Ground state of 9 logarithmic charges on the interval (0, 1) beside 2 fixed charges

9 classical unit charges move on the interval (0, 1), with the pair energy −ln|x − x′|. Each also has the energy U(x) = −(1/2) ln|x| − (3/2) ln|x − 1|, from a charge 1/2 fixed at 0 and a charge 3/2 fixed at 1. Find the lowest energy E₀, and how close small clusters come to it from below.

Bounds are rounded outwards (lower ones down, upper ones up). Gaps come from the printed bounds.

With the order fixed, every term is convex, so the energy lies above its tangent plane and a stationary point is that sector's minimum. Following Stieltjes, let y = Π(x − x_i). The force on x_i from the other mobile charges is y″/(2y′), and must equal U′ = −(1/2)/x − (3/2)/(x − 1). So (x² − x)y″ + (4x − 1)y′ vanishes at all 9 zeros of y, and is a multiple of y. The leading power fixes the factor as 108.

The operator acts as x ↦ 4x − 1, x² ↦ 10x² − 4x, x³ ↦ 18x³ − 9x², x⁴ ↦ 28x⁴ − 16x³, x⁵ ↦ 40x⁵ − 25x⁴, x⁶ ↦ 54x⁶ − 36x⁵, x⁷ ↦ 70x⁷ − 49x⁶, x⁸ ↦ 88x⁸ − 64x⁷, x⁹ ↦ 108x⁹ − 81x⁸. Matching powers from the top, each coefficient is the one before times −81/20, −32/19, −49/54, −9/17, −5/16, −8/45, −9/98, −1/26, −1/108, so y is proportional to the shifted Jacobi polynomial 167960x⁹ − 680238x⁸ + 1145664x⁷ − 1039584x⁶ + 550368x⁵ − 171990x⁴ + 30576x³ − 2808x² + 108x − 1, with zeros at 0.013, 0.068, 0.162, 0.286, 0.429, 0.58, 0.723, 0.847, 0.941.

The energy needs only symmetric functions. The discriminant Π(x_i − x_j)² is 2⁻²⁰·3¹⁸·5⁻⁹·7⁷·11⁸·13⁻⁹·17⁻¹³·19⁻¹⁵, while |y(0)| = 2⁻³·5⁻¹·13⁻¹·17⁻¹·19⁻¹ and |y(1)| = 2⁻³·11·13⁻¹·17⁻¹·19⁻¹. So
E₀ = 16 ln 2 − 9 ln 3 + 5 ln 5 − 3.5 ln 7 − 5.5 ln 11 + 6.5 ln 13 + 8.5 ln 17 + 9.5 ln 19,
which lies between 57.977578 and 57.977579.

Cluster bounds, for comparison. Averaging over all subsets of m charges, E is 72/(m(m − 1)) times the mean energy of a subset in the weaker field tU, with t = (m − 1)/8. The same equation gives a subset's minimum, here for some of the m. The last column is the gap per pair, relative to the unit coupling.
m | t | polynomial | best positions | minimum | factor | lower bound | gap
2 | 1/8 | 80x² − 72x + 3 | 0.044, 0.856 | 0.784996 | 36 | 28.259 | 83%
3 | 1/4 | 1280x³ − 1728x² + 540x − 15 | 0.031, 0.428, 0.892 | 3.45183 | 12 | 41.421 | 46%
4 | 3/8 | 16640x⁴ − 29952x³ + 16416x² − 2736x + 57 | 0.024, 0.254, 0.612, 0.91 | 7.91274 | 6 | 47.476 | 29%
6 | 5/8 | … | 0.018, 0.127, 0.317, 0.545, 0.765, 0.928 | 22.33675 | 12/5 | 53.608 | 12%
8 | 7/8 | … | 0.014, 0.081, 0.196, 0.346, 0.515, 0.682, 0.828, 0.938 | 44.21542 | 9/7 | 56.848 | 3.1%